Searching for the best lower bound from a fixed number of operators: 7 electrons in 5 orbitals of the radical N=C[S] with its H4–N–C–S dihedral at 30°

The radical CH₂NS (SMILES N=C[S]), turned about its N–C bond so that the dihedral H4–N–C–S is 30° (from 0°). Bond lengths in Å: N–H4 1.02. We keep 7 electrons in 5 atom-centred combinations of ROHF/6-31G orbitals of the doublet, and freeze the other 24. They are 1 = sp(N→H4), 2 = s(H4), 3 = s(S), 4 = p(S), 5 = p′(S).

Let a_p and b_p remove an up and a down electron from orbital p, and E_pq = a_p†a_q + b_p†b_q. Then H = Σ h_pq E_pq + ½ Σ (pq|rs) (E_pq E_rs − δ_qr E_ps) is defined by these rounded integrals, with h_pq = h_qp and (pq|rs) = (qp|rs) = (rs|pq). Any others are set to zero. That can drop small repulsion integrals, apart from their mean field, which we add to h. With that and the rounding, this H is only a model of the active space. Energies are in millihartree.
h11 = −2259, h22 = −1852, h33 = −2927, h44 = −2495, h55 = −2490, h12 = −473, h13 = 13, h14 = −3, h15 = 5, h23 = −17, h24 = 4, h25 = −16, h34 = 24, h35 = −25, h45 = 10
(11|11) = 940, (11|22) = 521, (11|33) = 178, (11|44) = 203, (11|55) = 224, (22|22) = 796, (22|33) = 171, (22|44) = 191, (22|55) = 195, (33|33) = 557, (33|44) = 459, (33|55) = 458, (44|44) = 460, (44|55) = 407, (55|55) = 454
(12|12) = 16, (15|15) = 4, (34|34) = 90, (35|35) = 91, (45|45) = 25
(11|12) = −3, (11|14) = 5, (11|23) = −6, (11|25) = −3, (11|34) = −9, (11|35) = 13, (11|45) = 6, (22|12) = 31, (22|14) = 4, (22|15) = 3, (22|23) = −10, (22|24) = 5, (22|34) = −17, (22|35) = 13, (33|12) = 2, (33|13) = 4, (33|14) = −2, (33|15) = −2, (33|23) = 3, (33|24) = 4, (33|25) = −2, (33|45) = −4, (44|12) = 2, (44|15) = −2, (44|23) = 2, (44|24) = 3, (44|45) = −4, (55|15) = −2, (55|23) = 2, (55|24) = 2, (55|25) = −2, (55|45) = −4
(23|34) = 2, (24|34) = 2

E₀ is the lowest energy of this finite-basis H for 7 electrons with total spin 1/2. ⟨H⟩ is linear in the moments γ_pq = ⟨E_pq⟩ and Γ(pq|rs) = ⟨E_pq E_rs⟩ − δ_qr γ_ps, the spin-free one- and two-electron reduced density matrices (RDMs). As H is real, we can take the state to be real, with γ_pq = γ_qp and Γ(pq|rs) = Γ(rs|pq) = Γ(qp|sr). Minimizing ⟨H⟩ over all values of the moments that meet a chosen set of necessary conditions is a semidefinite program, and gives a lower bound (the variational 2-RDM method, or bootstrap).

Our operators are the excitations E_pq, the triplet excitations M_pq = √6 b_p†a_q, the singlet pairs S_pq = b_q a_p + b_p a_q, the triplet pairs T_pq = √6 a_q a_p, the hole pairs S† and T†, and c_p = √2 a_p and c†. The square roots only clear fractions. Averaging a state over all directions of its spin leaves γ and Γ unchanged, so we always do so, for trial states too. Then γ and Γ determine the averages of our operators' products. Normal ordering gives
⟨E_pq†E_rs⟩ = δ_pr γ_qs + Γ(qp|rs)
⟨M_pq†M_rs⟩ = 3δ_pr γ_qs − Γ(qp|rs) − 2Γ(qs|rp)
⟨S_pq†S_rs⟩ = Γ(pr|qs) + Γ(ps|qr)
⟨T_pq†T_rs⟩ = Γ(pr|qs) − Γ(ps|qr)

The N-representability conditions that we impose are:
- Sum rules, two for the number of electrons and one for the total spin: Σ γ_pp = 7, Σ_r Γ(pq|rr) = 6γ_pq and Σ Γ(pq|qp) = −12.
- Box bounds: 0 ≤ γ_pp ≤ 2, 0 ≤ Γ(pp|qq) ≤ 4, and any other γ is within ±1 and Γ within ±2.
- ⟨A†A⟩ ≥ 0 for each single operator A above.
- The square O†O has ⟨O†O⟩ ≥ 0 for every real combination O of the operators in a chosen basis, so that their moment matrix ⟨A†B⟩ is positive semidefinite. It has a block for each type of operator, and the constant 1 counts as type E. Complete blocks give the P (S, T), Q (S†, T†) and G (E, M) conditions.

This H is small enough to diagonalize, so we do that first. To make a trial state, we take the main kets of the exact lowest state, and optimize and round their amplitudes. This trial state, which we don't normalize, gives an upper bound. In its kets, pq creates the singlet pair a_p†b_q† + a_q†b_p†, pp creates a_p†b_p†, and a lone p creates a_p†.
ψ = 200|11 33 44 5⟩ + 182|12 33 44 5⟩ + 112|22 33 44 5⟩ + 14|11 33 55 4⟩ + 12|12 33 55 4⟩ − 8|33 44 55 1⟩ + 7|22 33 55 4⟩ + 6|11 23 44 5⟩ + 6|11 33 44 2⟩ − 5|13 22 44 5⟩ − 5|22 33 44 1⟩ − 5|33 44 55 2⟩ − 4|11 24 33 5⟩ + 4|14 22 33 5⟩
Its energy is U ≈ −11502.377, and its correlation energy, counted from the determinant of its most occupied natural orbitals, is 15.7. The orbitals hold 1.23, 0.77, 2.00, 2.00 and 1.00 electrons. By the gap we mean U minus the lower bound, and by a gain or loss a rise or fall of the lower bound. We also solve with complete blocks beforehand, and use that bound and E₀ to judge our progress and decide when to stop.

We start with these operators in the basis:
Complete blocks: S†, T†
The bound is then −11537.5.

We may add 12 operators, and want the smallest gap. We first choose them greedily. At each step we look for single operators or small groups that would rule out the current minimizer, and shortlist them, mainly by cheap estimates that use ψ. We try each candidate by solving again, and keep the one that raises the bound most per operator. Those that we show or work through are picked afterwards: the winner, and a sample that favours large gains and violations. Choices are made before rounding, and ties or very near ties are broken arbitrarily. Gains, losses and computed bounds follow from the rounded gaps, so a very small gain or loss shows as zero. Moments, matrix entries, weights and other diagnostics are each rounded from unrounded values, so they can disagree in the last digits, or show as zero when small. Numbers are computed in floating point unless they are called proved. Proved bounds are rounded outwards, and the windows between them come from the printed numbers, as do percentages. By the minimizer we mean the optimal moments, taken near their analytic centre if they aren't unique.

If a square averages to −v at the minimizer, forcing it up to zero should raise the bound by about kv²/2, where k is its stiffness. A new operator often gains more than that, since it allows other squares too. One extra solve gives the stiffness of every square: 1/k = gᵀ(∇²Φ)⁻¹g, where g is the gradient of that average with respect to the independent moments, and Φ = −μ Σ log det is the interior-point solver's barrier, summed over the blocks and scalar inequalities, at the central path's point with μ = gap/200.

Step 1. The gap is 35.1. We try 22 candidates, and show 10.
(a) The minimizer has Γ(12|51) = −0.62 (−0.01 in ψ; coefficient 0 in ⟨H⟩), Γ(11|25) = 0.38 (0.04 in ψ; coefficient −6 in ⟨H⟩, counting every term with this moment), Γ(11|22) = 0.63, Γ(11|55) = 1.30, Γ(12|21) = 0.63 and Γ(15|51) = −0.72. For O = T12 − 0.4 T15,
⟨O†O⟩ = [Γ(11|22) − Γ(12|21)] + 0.16[Γ(11|55) − Γ(15|51)] − 0.8[Γ(11|25) − Γ(12|51)] = 0.00 + 0.32 − 0.80 = −0.48, against 0.26 in ψ.
Adding T12 and T15 would give the enlarged matrix the lowest eigenvalue −0.42, whose eigenvector's square has stiffness 87, which suggests a gain of 7.7. They gain 9.7.
(b) The minimizer has Γ(25|55) = 0.35 (0.02 in ψ; coefficient −4 in ⟨H⟩) and γ25 = 0.36 (0.04 in ψ; coefficient −32 in ⟨H⟩). For A = E52, B = E51 and C = E55,
⟨A†A⟩ = γ22 + Γ(25|52) = 0.24
⟨A†B⟩ = γ12 + Γ(15|52) = 0.53, ⟨B†B⟩ = γ11 + Γ(15|51) = 0.51
⟨A†C⟩ = γ25 + Γ(25|55) = 0.71, ⟨B†C⟩ = γ15 + Γ(15|55) = −0.49, ⟨C†C⟩ = γ55 + Γ(55|55) = 1.22
So O = A − 0.8B − 0.6C has ⟨O†O⟩ = −1.2, against 0.34 in ψ.
Adding E51, E52 and E55 would give eigenvalue −0.59 and stiffness 100, so we expect 17. They gain 8.8.
(c) The minimizer has γ25 = 0.36 (0.04 in ψ; coefficient −32 in ⟨H⟩) and γ15 = −0.25 (0.01 in ψ; coefficient 10 in ⟨H⟩). For A = M21, B = M22 and C = M25,
⟨A†A⟩ = 3γ11 − 2Γ(11|22) − Γ(12|21) = 1.79
⟨A†B⟩ = 3γ12 − 3Γ(12|22) = 1.83, ⟨B†B⟩ = 3γ22 − 3Γ(22|22) = 1.92
⟨A†C⟩ = 3γ15 − Γ(12|25) − 2Γ(15|22) = −1.10, ⟨B†C⟩ = 3γ25 − 3Γ(22|25) = 1.11, ⟨C†C⟩ = 3γ55 − 2Γ(22|55) − Γ(25|52) = 2.07
So O = A − B + 0.8C has ⟨O†O⟩ = −2.2, against 1.1 in ψ.
Adding M21, M22 and M25 would give eigenvalue −0.82 and stiffness 22, so we expect 7.4. They gain 7.5.
Gains from other candidates: E42, E51 and E52 → 2.5; M12, M21 and M25 → 8.4; S11, S12 and S25 → 10.2; S15, S25 and S55 → 9.2; S25 and S55 → 2.4; T12 and T25 → 9.8; T14, T24 and T45 → 10.6.
We keep T12 and T25.

The dual solution is a certificate: it writes ⟨H⟩ as the bound plus nonnegative terms, such as weighted squares. A term's slack is its value in ψ, so the slacks add up to the gap and show where the bound, or ψ, falls short. In a tight certificate, an operator's square can therefore have a large weight only if the operator nearly annihilates ψ. A certificate's split into squares isn't unique, so squares that we quote in different places can come from different splits.

Step 2. The gap is 25.32. We try 22 candidates, and show 9.
Slack in each block or other part of the certificate, leaving out any that rounds to zero: single operators 3.0, S† 15.3, T 1.3, T† 5.7.
The off-diagonal moments that lower the minimizer's energy most, relative to ψ, are Γ(35|53) = −1.22 (−1.00 in ψ; coefficient 91 in ⟨H⟩), Γ(24|33) = −0.68 (−0.05 in ψ; coefficient 8 in ⟨H⟩) and γ25 = 0.13 (0.04 in ψ; coefficient −32 in ⟨H⟩).
The minimizer has Γ(25|52) = −0.80 (−0.39 in ψ; coefficient 0 in ⟨H⟩), Γ(12|55) = 1.12 (0.96 in ψ; coefficient 0 in ⟨H⟩), Γ(15|52) = −0.32 (−0.48 in ψ; coefficient 0 in ⟨H⟩), Γ(11|55) = 1.48, Γ(15|51) = −0.92 and Γ(22|55) = 0.99. For O = S25 − 0.8 S15,
⟨O†O⟩ = [Γ(22|55) + Γ(25|52)] + 0.64[Γ(11|55) + Γ(15|51)] − 1.6[Γ(12|55) + Γ(15|52)] = 0.19 + 0.36 − 1.28 = −0.73, against 0.015 in ψ.
Adding S15 and S25 would give eigenvalue −0.44 and stiffness 140, so we expect 14. They gain 4.59.
Other candidates:
add | lowest eigenvector of the enlarged matrix | eigenvalue −v | eigenvector's square in ψ | k | kv²/2 | gain
E41, E51, E52 | 0.8 E52 − 0.6 E51 − 0.2 E41 | −0.54 | 0.009 | 120 | 17 | 6.11
E51, E52 | 0.8 E52 − 0.6 E51 | −0.49 | 0.009 | 150 | 18 | 5.40
M11, M42 | 0.9 M42 + 0.4 M11 | −0.40 | 0.22 | 110 | 8.8 | 4.24
M12, M41, M42 | 0.6 M42 − 0.6 M41 − 0.4 M12 | −0.78 | 0.11 | 100 | 30 | 7.37
M21, M42 | 0.9 M42 − 0.4 M21 | −0.38 | 0.28 | 100 | 7.2 | 4.06
M41, M42 | 0.8 M42 − 0.7 M41 | −0.52 | <0.001 | 120 | 16 | 6.00
T24 | 0.9 T12 + 0.4 T24 − 0.1 T25 | −0.31 | 0.28 | 280 | 13 | 7.29
T14 | T12 + 0.3 T14 − 0.09 T25 | −0.29 | 0.27 | 300 | 13 | 7.29
We keep T24, which takes a triplet pair from s(H4) and p(S).

Step 3. The gap is 18.03. We try 22 candidates, and show 6.
Terms with most slack, taking at most one from each block: the square of S12† + 0.79 S11† + 0.68 S22† − 0.15 S13† + … with weight 138 has 7.7; the square of T15† + 0.78 T25† + 0.07 T14† + 0.05 T24† + … with weight 140 has 5.6.
Off the diagonal, the energy is lowered most by γ25 = 0.11 (0.04 in ψ; coefficient −32 in ⟨H⟩), Γ(35|53) = −1.025 (−1.004 in ψ; coefficient 91 in ⟨H⟩), Γ(12|12) = 0.29 (0.38 in ψ; coefficient 16 in ⟨H⟩) and Γ(24|33) = −0.23 (−0.05 in ψ; coefficient 8 in ⟨H⟩).
The minimizer has Γ(12|24) = −0.21 (−0.03 in ψ; coefficient 0 in ⟨H⟩) and Γ(12|41) = 0.23 (0.04 in ψ; coefficient 0 in ⟨H⟩). For A = M41, B = M22 and C = M21,
⟨A†A⟩ = 3γ11 − 2Γ(11|44) − Γ(14|41) = 0.03
⟨A†B⟩ = −2Γ(12|24) − Γ(14|22) = 0.36, ⟨B†B⟩ = 3γ22 − 3Γ(22|22) = 1.98
⟨A†C⟩ = −2Γ(11|24) − Γ(12|41) = 0.00, ⟨B†C⟩ = 3γ12 − 3Γ(12|22) = 1.74, ⟨C†C⟩ = 3γ11 − 2Γ(11|22) − Γ(12|21) = 1.82
So O = A − 0.6B + 0.5C has ⟨O†O⟩ = −0.28, against 0.011 in ψ.
Adding M21, M22 and M41 would give eigenvalue −0.18 and stiffness 35, so we expect 0.57. They gain 0.88.
Other candidates:
add | eigenvector | −v | in ψ | k | kv²/2 | gain
M11, M21 | 0.7 M21 + 0.7 M11 | −0.068 | 0.011 | 1200 | 2.8 | 3.15
M12, M21, M42 | 0.8 M42 − 0.5 M12 − 0.3 M21 | −0.22 | 0.008 | 46 | 1.1 | 1.48
S12, S14, S22 | 0.9 S22 − 0.5 S12 + 0.2 S14 | −0.16 | 0.036 | 140 | 1.8 | 1.82
S12, S22 | 0.9 S22 − 0.5 S12 | −0.12 | 0.009 | 150 | 1.1 | 1.12
T23 | T12 − 0.2 T25 + 0.1 T24 − 0.06 T23 | −0.0094 | 0.036 | 8300 | 0.37 | 0.43
We keep M11 and M21. The operator M21 + 1.3 M11 puts an electron into the bonding combination of s(H4) and sp(N→H4), φ2 + 1.3φ1 (where φ_p is orbital p), which already holds 1.98 electrons. So its square averages to only 0.072 in ψ, against 2.0 for M21 alone. The new certificate has M21 in the square of M11 + 0.93 M21, with weight 51.

Step 4. The gap is 14.88. We try 31 candidates, and show 9.
(a) The minimizer has Γ(12|41) = 0.22 (0.04 in ψ; coefficient 0 in ⟨H⟩) and Γ(12|24) = −0.20 (−0.03 in ψ; coefficient 0 in ⟨H⟩). For A = M12, B = M42 and C = M11,
⟨A†A⟩ = 3γ22 − 2Γ(11|22) − Γ(12|21) = 0.43
⟨A†B⟩ = −Γ(12|24) − 2Γ(14|22) = 0.07, ⟨B†B⟩ = 3γ22 − 2Γ(22|44) − Γ(24|42) = 0
⟨A†C⟩ = 3γ12 − 3Γ(11|12) = 1.02, ⟨B†C⟩ = −Γ(11|24) − 2Γ(12|41) = −0.33, ⟨C†C⟩ = 3γ11 − 3Γ(11|11) = 1.65
So O = A − 0.9B − 0.7C has ⟨O†O⟩ = −0.73, against 0.015 in ψ.
Adding M12 and M42 would give eigenvalue −0.32 and stiffness 65, so we expect 3.3. They gain 6.26, and separately they gain 4.15 and 1.46.
(b) The minimizer has Γ(11|22) = 0.64 (0.56 in ψ), Γ(11|12) = 0.590 (0.612 in ψ; coefficient −6 in ⟨H⟩), γ11 = 1.25, γ12 = 0.932, γ22 = 0.766, Γ(11|11) = 0.70 and Γ(12|21) = 0.58. For O = M12 − 0.6 M11,
⟨O†O⟩ = [3γ22 − 2Γ(11|22) − Γ(12|21)] + 0.36[3γ11 − 3Γ(11|11)] − 1.2[3γ12 − 3Γ(11|12)] = 0.44 + 0.59 − 1.23 = −0.20, against 0.004 in ψ.
Adding M12 would give eigenvalue −0.16 and stiffness 170, so we expect 2.2. It gains 4.15.
Gains from other candidates: E21 and E22 → 4.60; M22 → 3.09; M42 → 1.46; S12, S14 and S22 → 8.08; S12 and S22 → 7.10; T13 → 0.38; T23 → 0.41.
We keep M12, which moves an electron from s(H4) to sp(N→H4) and flips its spin. The operator M12 − 0.8 M11 takes an electron from the antibonding combination of s(H4) and sp(N→H4), φ2 − 0.8φ1, which holds only 0.019 electrons. So its square averages to only 0.061 in ψ, against 0.63 for M12 alone. The new certificate has M12 in the square of M11 + 0.82 M21 − 0.24 M12, with weight 95.

In tables, O combines the new operators, and perhaps some already in the basis, so that its square has a negative average at the minimizer.

Steps 5 to 9, showing only what we keep:
step | gap | add | O | ⟨O†O⟩ | in ψ | gain
5 | 10.73 | M22 | M12 + 0.6 M22 | −0.024 | 0.0015 | 3.00
6 | 7.73 | M42 | M42 + 0.6 M11 + 0.4 M22 | −0.43 | 0.056 | 2.13
7 | 5.60 | M51, M52 | M52 + 0.9 M12 − 0.7 M51 + 0.6 M21 | −0.72 | 0.073 | 3.10
8 | 2.497 | M31 | M31 + 0.6 M22 − 0.5 M21 | −0.085 | 0.0027 | 0.520
9 | 1.977 | M41 | M41 − 0.8 M42 | −0.21 | 0.002 | 0.445

With 12 operators added, the bound is −11503.909 and the gap is 1.532.

Later choices can make earlier ones redundant, so we next try swaps. We take out each of the added operators in turn, try up to 20 likely others in its place, and list the best of them. For up to seven rounds we make the best swap, unless it gains very little. After the first round, a table may show only the best swap and a random sample of the others.

Swap 1. The gap is 1.532.
Slack by part: M 0.32, S† 0.48, T† 0.73.
Terms with most slack: the square of T35† + 0.93 T15† − 0.91 T45† + 0.86 T25† + … with weight 11 has 0.50; the square of S11† − 0.8 S15† − 0.53 S25† + 0.52 S55† + … with weight 16 has 0.42.
take out | gap without it | put in | gap then
M11 | 1.817 | M15 | 1.607
M12 | 5.82 | T13 | 5.59
M21 | 4.13 | T13 | 3.89
M22 | 2.468 | M15 | 2.326
M31 | 2.035 | M32 | 1.535
M41 | 1.977 | M14 | 1.544
M42 | 1.657 | M25 | 1.351
M51 | 3.49 | M15 | 2.022
M52 | 4.00 | M15 | 2.771
T12 | 1.532 | M25 | 1.248
T24 | 1.532 | M25 | 1.248
T25 | 1.532 | M25 | 1.248
Without T12, the minimizer has Γ(12|52) = 0.06 (0.02 in ψ; coefficient 0 in ⟨H⟩) and Γ(11|22) = 0.565 (0.560 in ψ). For A = M12, B = M11 and C = M25,
⟨A†A⟩ = 3γ22 − 2Γ(11|22) − Γ(12|21) = 0.623
⟨A†B⟩ = 3γ12 − 3Γ(11|12) = 1.023, ⟨B†B⟩ = 3γ11 − 3Γ(11|11) = 1.687
⟨A†C⟩ = −3Γ(12|52) = −0.17, ⟨B†C⟩ = −Γ(11|25) − 2Γ(12|51) = 0.09, ⟨C†C⟩ = 3γ55 − 2Γ(22|55) − Γ(25|52) = 1.77
So O = A − 0.6B + 0.1C has ⟨O†O⟩ = −0.024, against 0.014 in ψ.
We swap T12 for M25.

Swap 2. The gap is 1.248.
Off the diagonal, the energy is lowered most by Γ(33|45) = −0.03 (−0.13 in ψ; coefficient −8 in ⟨H⟩), Γ(44|45) = −0.02 (−0.07 in ψ; coefficient −8 in ⟨H⟩), Γ(45|55) = −0.02 (−0.07 in ψ; coefficient −8 in ⟨H⟩) and Γ(15|51) = −0.71 (−0.62 in ψ; coefficient 4 in ⟨H⟩).
take out | gap without it | put in | gap then
M25 | 1.532 | M15 | 1.251
M41 | 1.623 | M14 | 1.253
M52 | 3.55 | M15 | 2.504
T24 | 1.248 | M55 | 1.018
T25 | 1.248 | M55 | 1.018
Without T24, the minimizer has Γ(25|52) = −0.29 (−0.39 in ψ; coefficient 0 in ⟨H⟩) and Γ(15|52) = −0.446 (−0.479 in ψ; coefficient 0 in ⟨H⟩). For A = M12, B = M22 and C = M55,
⟨A†A⟩ = 3γ22 − 2Γ(11|22) − Γ(12|21) = 0.627
⟨A†B⟩ = −3Γ(12|22) = −1.0255, ⟨B†B⟩ = 3γ22 − 3Γ(22|22) = 1.680
⟨A†C⟩ = −Γ(12|55) − 2Γ(15|52) = −0.058, ⟨B†C⟩ = −Γ(22|55) − 2Γ(25|52) = −0.19, ⟨C†C⟩ = 3γ55 − 3Γ(55|55) = 2.97
So O = A + 0.6B + 0.06C has ⟨O†O⟩ = −0.0087, against 0.012 in ψ.
We swap T24 for M55.

Swap 3. The gap is 1.018.
take out | gap without it | put in | gap then
M11 | 1.477 | M14 | 1.217
M41 | 1.447 | M14 | 1.026
M51 | 2.103 | M15 | 1.727
M52 | 3.35 | M15 | 2.359
T25 | 1.018 | M33 | 0.954
Without T25, the minimizer has Γ(12|21) = 0.5563 (0.5540 in ψ; coefficient 16 in ⟨H⟩). For A = M12, B = M11, C = M33 and D = M25,
⟨A†A⟩ = 3γ22 − 2Γ(11|22) − Γ(12|21) = 0.6285
⟨A†B⟩ = 3γ12 − 3Γ(11|12) = 1.02536, ⟨B†B⟩ = 3γ11 − 3Γ(11|11) = 1.6783
⟨A†C⟩ = −Γ(12|33) − 2Γ(13|32) = 0.00203, ⟨B†C⟩ = −Γ(11|33) − 2Γ(13|31) = −0.0018, ⟨C†C⟩ = 3γ33 − 3Γ(33|33) = 0.0041
⟨A†D⟩ = −3Γ(12|52) = −0.059, ⟨B†D⟩ = −Γ(11|25) − 2Γ(12|51) = −0.012, ⟨C†D⟩ = −2Γ(23|35) − Γ(25|33) = 0.000, ⟨D†D⟩ = 3γ55 − 2Γ(22|55) − Γ(25|52) = 1.85
So O = A − 0.6B − 0.6C + 0.03D has ⟨O†O⟩ = −0.0014, against 0.0016 in ψ.
We swap T25 for M33.

Swap 4. The gap is 0.954.
Terms with most slack: the square of T35† − 0.72 T14† + 0.63 T34† − 0.51 T24† + … with weight 13 has 0.36; the square of M12 − 0.6 M11 − 0.42 M33 + 0.33 M22 + … with weight 56 has 0.12; the square of S22† + 0.83 S45† + 0.8 S12† + 0.69 S55† + … with weight 21 has 0.11.
take out | gap without it | put in | gap then
M11 | 1.403 | M14 | 1.146
M21 | 4.29 | M14 | 4.20
M42 | 1.036 | M14 | 0.914
M51 | 2.046 | M15 | 1.670
M55 | 1.190 | M45 | 1.065
Without M42, the minimizer has Γ(11|22) = 0.564 (0.560 in ψ) and γ24 = −0.037 (−0.024 in ψ; coefficient 8 in ⟨H⟩). For A = M12, B = M22 and C = M14,
⟨A†A⟩ = 3γ22 − 2Γ(11|22) − Γ(12|21) = 0.6336
⟨A†B⟩ = −3Γ(12|22) = −1.0309, ⟨B†B⟩ = 3γ22 − 3Γ(22|22) = 1.682
⟨A†C⟩ = 3γ24 − 2Γ(11|24) − Γ(12|41) = −0.119, ⟨B†C⟩ = −2Γ(12|24) − Γ(14|22) = 0.013, ⟨C†C⟩ = 3γ44 − 2Γ(11|44) − Γ(14|41) = 2.25
So O = A + 0.6B + 0.05C has ⟨O†O⟩ = −0.0035, against 0.0058 in ψ.
We swap M42 for M14.

Swap 5. The gap is 0.914.
take out | gap without it | put in | gap then
M11 | 1.306 | M42 | 1.146
M12 | 6.13 | M42 | 5.95
M14 | 1.036 | M24 | 0.917
M21 | 4.69 | M42 | 4.20
M22 | 2.451 | M42 | 1.964
M25 | 1.246 | M15 | 0.911
M31 | 1.077 | M32 | 0.913
M33 | 0.979 | M13 | 0.914
M41 | 2.478 | M42 | 0.962
M51 | 2.038 | M15 | 1.626
M52 | 3.04 | M15 | 2.054
M55 | 1.163 | M45 | 1.001
These swaps would gain very little, if anything, so we stop.

A greedy search favours the blocks that it has already opened. So for each block that lacks more than 5 operators at the start, we also try filling it first, and using the others only once it stops gaining. In both stages we undo any last steps that gain little per operator. These are the operators picked, with the gap after each:
Block E first: E22, E51, E52 and E55 → 22.12; E21 → 18.23; E42 → 15.19; E11 and E12 → 6.03; E41 → 5.20; E44 → 4.52; E25 → 4.27; E34 → 4.09.
Block M first: M12, M21 and M25 → 26.68; M42 → 16.75; M22 → 7.89; M52 → 4.41; M51 → 2.528; M31 → 2.032; M14 → 1.559; M11 → 1.253; M55 → 1.026; M33 → 0.962.
Block S first: S11, S12 and S25 → 24.93; S22 → 15.98; S14 → 8.33; S15 → 6.08; S23 → 4.07; S24 → 3.86; S13 → 3.69; S55 → 3.55; S45 → 3.46; S35 → 3.37.
Block T first: T12 and T25 → 25.32; T24 → 18.03; T23 → 17.60; M11 and M21 → 14.47; M12 → 10.37; M22 → 7.38; M42 → 5.28; M51 and M52 → 2.497; M41 → 1.900.
We also try a beam search, with a tighter shortlist. It extends each basis by only its most promising candidates, and keeps the best four such bases of each size, counting those with equal gaps as one. It picks these, with the gap after each: T12 and T15 → 25.40; T24 → 18.40; M12 and M22 → 16.14; M21 → 11.74; M52 → 8.34; M41 and M51 → 2.433; M31 → 1.923; M11 → 1.657; M25 → 1.351.

We can also work downwards, by completing blocks and then repeatedly dropping the new operators that the certificate needs least, until few enough are left:
blocks completed | new operators | gap with them all | left after pruning | gap
M | 25 | 0.881 | M11, M12, M13, M14, M15, M21, M22, M41, M42, M51, M52, M55 | 1.173
all | 86 | 0.085 | E11, E12, E21, E22, E44, E52, E55, M11, M12, M13, M14, M21 | 3.46
We also try completing block E or block S, but even that doesn't beat the greedy choice, so we don't prune them.

The best choice that we kept is M11, M12, M14, M21, M22, M25, M31, M33, M41, M51, M52 and M55, with a gap of 0.914 against the greedy 1.532. It has 8 operators in common with the greedy choice.

Completing every block, which gives all of P, Q and G, would leave a gap of 0.085. Adding the T1 and T2 conditions as well, ⟨O†O + OO†⟩ ≥ 0 for every cubic O, would leave 0.062.

The sum-of-squares certificate for the conditions that we chose, rounded to rational numbers and verified in exact arithmetic, proves E₀ ≥ −11503.291. These are some of its main squares:
weight | operator | slack
208 | S11† − 0.34 S22† + 0.24 S12† − 0.06 S25† + … | 0.01
108 | M11 + 0.9 M21 − 0.62 M12 − 0.36 M22 + … | 0.04
46 | M12 − 0.4 M33 + 0.37 M22 + 0.23 M21 + … | 0.08
19 | T12† − 0.33 T14† + 0.19 T15† − 0.17 T24† + … | 0.10
8.6 | M31 + 0.73 M33 + 0.69 M22 − 0.59 M21 + … | 0.02
4.3 | M41 − 0.93 M33 − 0.91 M22 + 0.81 M21 + … | 0.002
The operator S12† + 1.3 S11† puts an electron into the bonding combination of s(H4) and sp(N→H4), φ2 + 1.3φ1, which already holds 1.98 electrons. So its square averages to only 0.045 in ψ, against 1.1 for S12† alone.
The operator M11 + 0.8 M21 puts an electron into the bonding combination of sp(N→H4) and s(H4), φ1 + 0.8φ2, which already holds 1.98 electrons. So its square averages to only 0.027 in ψ, against 1.7 for M11 alone.
The operator M12 + 0.8 M22 puts an electron into the bonding combination of sp(N→H4) and s(H4), φ1 + 0.8φ2, which already holds 1.98 electrons. So its square averages to only 0.058 in ψ, against 0.63 for M12 alone.

With the trial state, we have proved −11503.291 ≤ E₀ ≤ −11502.376, a window of 0.915, or 5.8% of ψ's correlation energy. Our earlier diagonalization gave E₀ ≈ −11502.438, so the lower bound is off by 0.853 and the upper by 0.062.